Bounds on the pair-binding energy of a star with 4 arms in the attractive Hubbard model

The five sites have one orbital each, and the four bonds are 1–2, 1–3, 1–4 and 1–5. The Hamiltonian is H = −t Σ hᵢⱼ + U Σ nᵢ↑nᵢ↓, where hᵢⱼ = Σσ (c†ᵢσ cⱼσ + h.c.) hops along a bond. Here t = 1 and U = −6, so energies are in units of t.

E(N) is the lowest energy of this finite lattice model with N electrons and any spin. We bound Δ = E(6) + E(4) − 2E(5).

Bounds are rounded outwards (lower ones down, upper ones up, after a tiny safety margin that can shift even round values). Differences and percentages come from the printed numbers.

The one-electron levels are ±2 and 0 (three times), so five free electrons leave an open shell, with three in the three orbitals at 0. The graph is bipartite, so particle–hole symmetry gives E(6) = E(4) − 6.

energy | N = 4 | N = 5 | N = 6 | second difference
free electrons | −4.000 | −4.000 | −4.000 | 0.000
least interaction energy | −12 | −12 | −18 | −6
best determinant found (upper bounds) | −12.996 | −14.256 | −18.996 | −3.480
numerical eigenvector (upper bounds) | −13.494 | −14.617 | −19.494 | −3.754

The numerical eigenvectors have spins 0, 1/2 and 0. To prove Δ < 0, a lower bound on E(5) must exceed the mean of its neighbours' upper bounds, −16.494. For each N we minimize ⟨H⟩ over moments for which ⟨A†B⟩ is a positive semidefinite matrix and ⟨A†(Σnᵢ − N)⟩ = 0, averaging over the 24 permutations of the sites that preserve H, and verify the dual solution in interval arithmetic. For N = 5 every multiplet has a member with total Sᶻ = ½, so that is fixed too. At odd N, operators that lead to an impossible sector are set to annihilate the state. Rung 0 draws A and B from 1, cᵢσ, nᵢ, nᵢ↑nᵢ↓, cᵢ↑cᵢ↓ and the spins Sᵢ, and each later rung adds a family, all together with adjoints, spin-rotated images and i ↔ j.

rung | added | most moments | seconds | E(4) ≥ | E(5) ≥ | E(6) ≥ | Δ ≥ | Δ ≤
0 | – | 19 | 0.1 | −16.001 | −16.001 | −22.001 | −8.768 | −0.986
1 | nᵢ↓cᵢ↑ on the 5 sites | 24 | 0.1 | −13.952 | −14.914 | −19.952 | −4.670 | −3.160
2 | c†ⱼ↓cᵢ↑cᵢ↓ on the 4 bonds | 31 | 0.2 | −13.611 | −14.703 | −19.611 | −3.988 | −3.582
3 | nᵢcⱼ↑ on the 4 bonds | 37 | 0.2 | −13.508 | −14.639 | −19.508 | −3.782 | −3.710
4 | c†ᵢσ cⱼσ′ and cᵢσ cⱼσ′ on the 4 bonds | 42 | 0.3 | −13.508 | −14.629 | −19.508 | −3.782 | −3.730
5 | c†ₖ↓cᵢ↑cᵢ↓ on the 6 pairs i, k two bonds apart | 52 | 0.3 | −13.499 | −14.627 | −19.499 | −3.764 | −3.734

Rung 0 is the first to prove Δ < 0, so no chemical potential makes N = 5 the ground state. Moving one electron between two separate copies that hold 5 each lowers their total energy by 3.734 to 3.764. Rung 2 shows that the determinants' −3.480 is too high. The last brackets on the three energies are 0.005, 0.010 and 0.005 wide, which makes that on Δ 0.030 wide, or 0.80% of the trial states' |Δ|.

Rung 5 gives these bounds when it is told less about the sector. With only the mean number fixed, it admits an equal mixture of 4 and 6 electrons, so no list of operators could prove Δ < 0.

rung 5 with | E(4) ≥ | E(5) ≥ | E(6) ≥ | Δ ≥ | Δ ≤
no condition on Sᶻ | −13.499 | −16.500 | −19.499 | −3.764 | 0.012
only ⟨Σnᵢ⟩ = N | −13.523 | −16.526 | −19.523 | −3.812 | 0.064

These are some of the last rung's uncertified moments, with the symmetry-averaged trial states' in brackets.

moment | N = 4 | N = 5 | N = 6
⟨n₁⟩ | 1.151 (1.154) | 1.000 (1.000) | 0.849 (0.846)
⟨n₂⟩ | 0.712 (0.712) | 1.000 (1.000) | 1.288 (1.288)
Σ⟨nᵢ↑nᵢ↓⟩ | 1.801 (1.802) | 1.920 (1.920) | 2.801 (2.802)

Around other electron numbers, rung 5 gives:

N | E(N) ≥ | E(N) ≤ | Δ ≥ | trial Δ | Δ ≤
2 | −7.495 | −7.494 | – | – | –
3 | −8.514 | −8.495 | −4.004 | −3.998 | −3.960
4 | −13.499 | −13.494 | 3.847 | 3.876 | 3.886
5 | −14.627 | −14.617 | −3.764 | −3.754 | −3.734
6 | −19.499 | −19.494 | 3.847 | 3.876 | 3.886
7 | −20.514 | −20.495 | −4.004 | −3.998 | −3.960
8 | −25.495 | −25.494 | – | – | –